Bounds on the spin states of a dimer of edge-sharing t₂g ions with eight electrons

The cluster has six orbitals and eight electrons, with model parameters in eV:
- ions A and B: orbitals xz, yz and xy at ε = 0; U = 1.5, J = 0.3
Each atom has Σ εᵢnᵢ + U Σ nᵢ↑nᵢ↓, plus Kanamori's (U − 5J/2)nᵢnⱼ − 2J Sᵢ·Sⱼ + J(c†ᵢ↑c†ᵢ↓cⱼ↓cⱼ↑ + h.c.) for each pair of its orbitals. The hopping −t Σσ (c†ᵢσ cⱼσ + h.c.) has t = 0.4 for A(xy)–B(xy); t = −0.2 for A(xz)–B(yz) and A(yz)–B(xz).

E(S) is this finite model's lowest energy with total spin S, measured from 10.2 eV, the rounded minimum without hopping. Which spin is lowest, and how much of the Hilbert space does a proof need?

Bounds are rounded outwards (lower ones down, upper ones up, after a tiny safety margin that can shift even round values). Differences and percentages come from the printed numbers.

Write n(s) for an atom with n electrons and spin s. The atomic multiplets used below are
- A and B: 2(1) at 0.6; 2(0) at 1.2 and 2.1; 3(3/2) at 1.8; 3(1/2) at 2.7 and 3.3; 4(1) at 5.1; 4(0) at 5.7 and 6.6; 5(1/2) at 9; 6(0) at 13.5

Sort the states of spin S into classes by the multiplet on each atom, merging classes that differ by a symmetry of the bond pattern. If a state's parts have lengths xₖ, then ⟨H⟩ ≥ Σ fₖxₖ² − 2Σ τₖₗxₖxₗ, where fₖ is class k's atomic energy and τₖₗ, for l < k, is the norm of the hopping between two classes. So this comparison matrix's lowest eigenvalue bounds E(S) from below. H also conserves the parity of the electron count in each of {A(xz), B(yz)}, {A(yz), B(xz)} and {A(xy), B(xy)}, so each parity sector can have its own matrix, and E(S) is at least the least of their bounds. Numerically a lowest state lies in (even, even, even) for S = 0, (odd, odd, even) for S = 1 and (even, odd, odd) for S = 2. There the matrix has eight classes for S = 0, seven classes for S = 1 and two classes for S = 2.

class | A B | f | τ to earlier rows, S = 0 | τ to earlier rows, S = 1 | τ to earlier rows, S = 2 | x² at the bound, S = 1 | true weight
1 | 4(1) 4(1) | 0 | – | – | – | 0.497 | 0.545
2 | 4(1) 4(0) | 0.6 | no such state | – | no such state | 0.179 | 0.156
3 | 5(1/2) 3(3/2) | 0.6 | no such state | 0.231 to 1, 0.442 to 2 | 0.600 to 1 | 0.153 | 0.159
4 | 4(0) 4(0) | 1.2 | – | no such state | no such state | – | –
5 | 4(1) 4(0) | 1.5 | no such state | 0.267 to 3 | no such state | 0.016 | 0.010
6 | 5(1/2) 3(1/2) | 1.5 | 0.600 to 1, 0.575 to 4 | 0.490 to 1, 0.546 to 2, 0.221 to 5 | no such state | 0.103 | 0.087
7 | 4(0) 4(0) | 2.1 | 0.346 to 6 | no such state | no such state | – | –
8 | 5(1/2) 3(1/2) | 2.1 | 0.669 to 1, 0.505 to 4, 0.600 to 7 | 0.400 to 1, 0.490 to 2, 0.346 to 5 | no such state | 0.046 | 0.037
9 | 4(0) 4(0) | 3 | 0.462 to 8 | no such state | no such state | – | –
10 | 6(0) 2(1) | 3.9 | no such state | 0.462 to 3, 0.383 to 6, 0.200 to 8 | no such state | 0.006 | 0.006
11 | 6(0) 2(0) | 4.5 | 0.600 to 6, 0.346 to 8 | no such state | no such state | – | –
12 | 6(0) 2(0) | 5.4 | 0.566 to 8 | no such state | no such state | – | –

With their entries unrounded, the matrices' lowest eigenvalues are at least −0.497, −0.473 and −0.371. Next, keep all states below a cut in f. Alone they give an upper bound. Keeping their coupling to the rest, whose own block is replaced by floors from its comparison matrix, gives a lower bound. For S = 1 the cuts keep 45 and 99 of 105 states. The last row is a verified diagonalization, and the others took 0.2 s in all.

method | E(0) | E(1) | E(2)
classes by charge alone | ≥ −0.555 | ≥ −0.820 | ≥ −0.371
classes by multiplet | ≥ −0.501 | ≥ −0.615 | ≥ −0.371
classes by multiplet and parity | ≥ −0.497 | ≥ −0.473 | ≥ −0.371
cut at 1 eV | [−0.497, 0.001] | [−0.415, −0.202] | [−0.371, −0.370]
cut at 3 eV | [−0.354, −0.342] | [−0.400, −0.376] | [−0.371, −0.370]
all states | [−0.3533, −0.3532] | [−0.3998, −0.3997] | [−0.3709, −0.3708]

For S = 1 the multiplet bound in the sector shown misses the last row's upper end by 0.0733 eV, or 18% of |E(1)|, which measures the gain from hopping. Making the true state's couplings between classes all negative changes nothing, so the slack comes from its parts not attaining the norms and floors. The ground state is a triplet, and the quintet is 28.8 to 29.0 meV higher. Given its upper bound, the rows down to the cut at 3 eV already exclude the other spins shown. Comparing the bounds by multiplet and parity with each other would wrongly favour S = 0.

With every hopping scaled, the bound by multiplet and parity and a numerical eigenvector give these brackets.

factor | E(0) | E(1) | E(2) | width/|E(1)|
0.25 | [−0.0288, −0.0221] | [−0.0241, −0.0190] | [−0.03542, −0.03541] | 27%
0.5 | [−0.119, −0.089] | [−0.106, −0.084] | [−0.12427, −0.12426] | 26%
1.5 | [−1.077, −0.753] | [−1.010, −0.867] | [−0.64869, −0.64868] | 16%
2 | [−1.756, −1.233] | [−1.602, −1.391] | [−0.93694, −0.93693] | 15%